Handy–Bessis bounds for a superconducting island with Josephson energy 8 cos 3φ + 4 cos 4φ

A superconducting island has H = 4n² + V in units of its charging energy e²/2C, with V = 8 cos 3φ + 4 cos 4φ. The phase φ has period 2π, and n = −i d/dφ counts Cooper pairs, with no cut-off. V has local minima of −10.9 at φ ≈ ±0.926; a local minimum of −4.00 at φ = π; local maxima of 7.72 at φ ≈ ±1.87; a local maximum of 12.0 at φ = 0. Bound the lowest level, E₀.

Bounds, including derived ones, are rounded outwards (lower ones down, upper ones up). Widths come from the printed numbers.

The lowest state has no node, so cₜ = ∫ψ cos tφ dφ are the moments of a positive measure. For a test function h, (H − E)h = R with
  R = −4h″ + (8 cos 3φ + 4 cos 4φ − E)h.
At E = E₀, ∫Rψ dφ = 0. Taking h = cos tφ gives
  2cₜ₊₄ + 4cₜ₊₃ + [4t² − E]cₜ + 4cₜ₋₃ + 2cₜ₋₄ = 0
With c₀ = 1, in terms of E, c₁, c₂ and c₃,
  c₄ = 0.25E − 2c₃
  c₅ = −0.5E − 2c₁ + 0.5Ec₁ − 2c₂ + 3c₃
  c₆ = E + 2c₁ − Ec₁ − 5c₂ + 0.5Ec₂ − 6c₃
  c₇ = −2 − 2E − 5c₁ + 2Ec₁ + 10c₂ − Ec₂ − 6c₃ + 0.5Ec₃
  c₈ = 3 − 4E + 0.125E² + 8c₁ − 4Ec₁ − 20c₂ + 2Ec₂ + 76c₃ − 2Ec₃

Their Toeplitz matrix must be positive. Where that fails, some h has R > 0, which the integral above forbids at E₀. At E = −2,
  h = 273 + 50 cos φ − 10 cos 2φ − 60 cos 3φ − 20 cos 4φ + cos 6φ
  h″ = −50 cos φ + 40 cos 2φ + 540 cos 3φ + 320 cos 4φ − 36 cos 6φ
  R = 266 + 60 cos φ + 2 cos 2φ + 8 cos 3φ − 28 cos 4φ + 60 cos 5φ − 114 cos 6φ − 200 cos 7φ − 40 cos 8φ + 4 cos 9φ + 2 cos 10φ
R is positive, with minimum 8.1 at φ ≈ ±1.84. As h > 0 too, the local energy E + R/h exceeds E, and E₀ > −2 (Barta).
At E = −1.1,
  h = 1918 + 351 cos φ − 76 cos 2φ − 435 cos 3φ − 140 cos 4φ − 4 cos 5φ + 13 cos 6φ + 7 cos 7φ + cos 8φ
  h″ = −351 cos φ + 304 cos 2φ + 3915 cos 3φ + 2240 cos 4φ + 100 cos 5φ − 468 cos 6φ − 343 cos 7φ − 64 cos 8φ
  R = 89.8 + 48.1 cos φ − 37.6 cos 2φ − 26.5 cos 3φ − 8 cos 4φ − 2.4 cos 5φ − 5.7 cos 6φ − 50.3 cos 7φ − 38.9 cos 8φ + 44 cos 9φ + 54 cos 10φ + 18 cos 11φ + 2 cos 12φ
R is positive, with minimum 3.9 at φ ≈ ±0.919. Also h > 0, so E₀ > −1.1.
At E = −1,
  h = −1882 − 332 cos φ + 69 cos 2φ + 427 cos 3φ + 137 cos 4φ + 4 cos 5φ − 13 cos 6φ − 7 cos 7φ − cos 8φ
  h″ = 332 cos φ − 276 cos 2φ − 3843 cos 3φ − 2192 cos 4φ − 100 cos 5φ + 468 cos 6φ + 343 cos 7φ + 64 cos 8φ
  R = 100 + 26 cos φ − 27 cos 2φ + 13 cos 3φ + 19 cos 4φ + 12 cos 5φ − 39 cos 6φ + 23 cos 7φ + 33 cos 8φ − 44 cos 9φ − 54 cos 10φ − 18 cos 11φ − 2 cos 12φ
R is positive, with minimum 6.0 at φ ≈ ±1.23. Here h < 0, so the local energy E + R/h is below E, and E₀ < −1.
The table has the best bounds found as more moments are used, each with an exactly checked h. Diagonalization guides the search for E. The interval's width is relative to the first excitation energy, E₁ − E₀ ≈ 3.20.

moments up to | largest parity block | E₀ | width | seconds
harmonic 4 | 3 | [−10.9, 12.1] | 7.2 | 0.03
harmonic 6 | 4 | [−9.9, 5.7] | 4.9 | 0.03
harmonic 8 | 5 | [−2.3, −0.04] | 0.71 | 0.04
harmonic 10 | 6 | [−1.8, −0.3] | 0.47 | 0.04
harmonic 12 | 7 | [−1.083, −1.019] | 0.020 | 0.05
harmonic 14 | 8 | [−1.061, −1.041] | 0.0063 | 0.06
harmonic 16 | 9 | [−1.05159, −1.05071] | 2.8×10⁻⁴ | 0.08
harmonic 20 | 11 | [−1.0511517, −1.0511468] | 1.5×10⁻⁶ | 0.1
harmonic 24 | 13 | [−1.05114924, −1.05114922] | 6.3×10⁻⁹ | 0.2

Perturbation theory about the free island multiplies its lowest state by 1 + h₁ + h₂ + …, with
  h₁ = (−32 cos 3φ − 9 cos 4φ)/144
  h₂ = (1411200 cos φ + 50176 cos 6φ + 28800 cos 7φ + 3969 cos 8φ)/8128512
Its energy term vanishes at orders 3 and 5. Its partial sums, of the terms as rounded, compare with the best bounds on E₀ as follows.

order | energy term | sum | (sum − nearer bound)/(E₁ − E₀)
0 and 1 | 0 | 0 | 0.33
2 | −73/72 ≈ −1.0138889 | −1.0138889 | 0.012
4 | ≈ −0.0372713 | −1.0511602 | −3.4×10⁻⁶
6 | ≈ −0.0035146 | −1.0546748 | −0.0011

Let E* be the lowest level for V = 8 cos 3φ + 2 cos 4φ. With test functions h,
  R = −4h″ + (8 cos 3φ + 2 cos 4φ − E)h
  cₜ₊₄ + 4cₜ₊₃ + [4t² − E]cₜ + 4cₜ₋₃ + cₜ₋₄ = 0
  c₄ = 0.5E − 4c₃
  c₅ = −2E − 4c₁ + Ec₁ − 4c₂ + 15c₃
  c₆ = 8E + 12c₁ − 4Ec₁ − c₂ + Ec₂ − 60c₃
At E = −1.4,
  h = 185 + 20 cos φ − 4 cos 2φ − 40 cos 3φ − 7 cos 4φ + cos 6φ
  h″ = −20 cos φ + 16 cos 2φ + 360 cos 3φ + 112 cos 4φ − 36 cos 6φ
  R = 92 + 24 cos φ + 7.4 cos 2φ + 8 cos 3φ − 7.8 cos 4φ + 4 cos 5φ − 18.6 cos 6φ − 68 cos 7φ − 7 cos 8φ + 4 cos 9φ + cos 10φ
R is positive, with minimum 11 at φ ≈ ±1.80. Also h > 0, so E* > −1.4.
At E = −0.4,
  h = −227 + 50 cos 3φ + 7 cos 4φ − cos 6φ
  h″ = −450 cos 3φ − 112 cos 4φ + 36 cos 6φ
  R = 116.2 + 78 cos φ − cos 2φ − 3.2 cos 4φ + 55.6 cos 6φ + 78 cos 7φ + 7 cos 8φ − 4 cos 9φ − cos 10φ
R is positive, with minimum 19 at φ ≈ ±2.35. Here h < 0, so the local energy E + R/h is below E, and E* < −0.4.
Moments up to harmonic 24 put E* in [−0.91617701, −0.91617700], and E* − E₀ in [0.13497221, 0.13497224].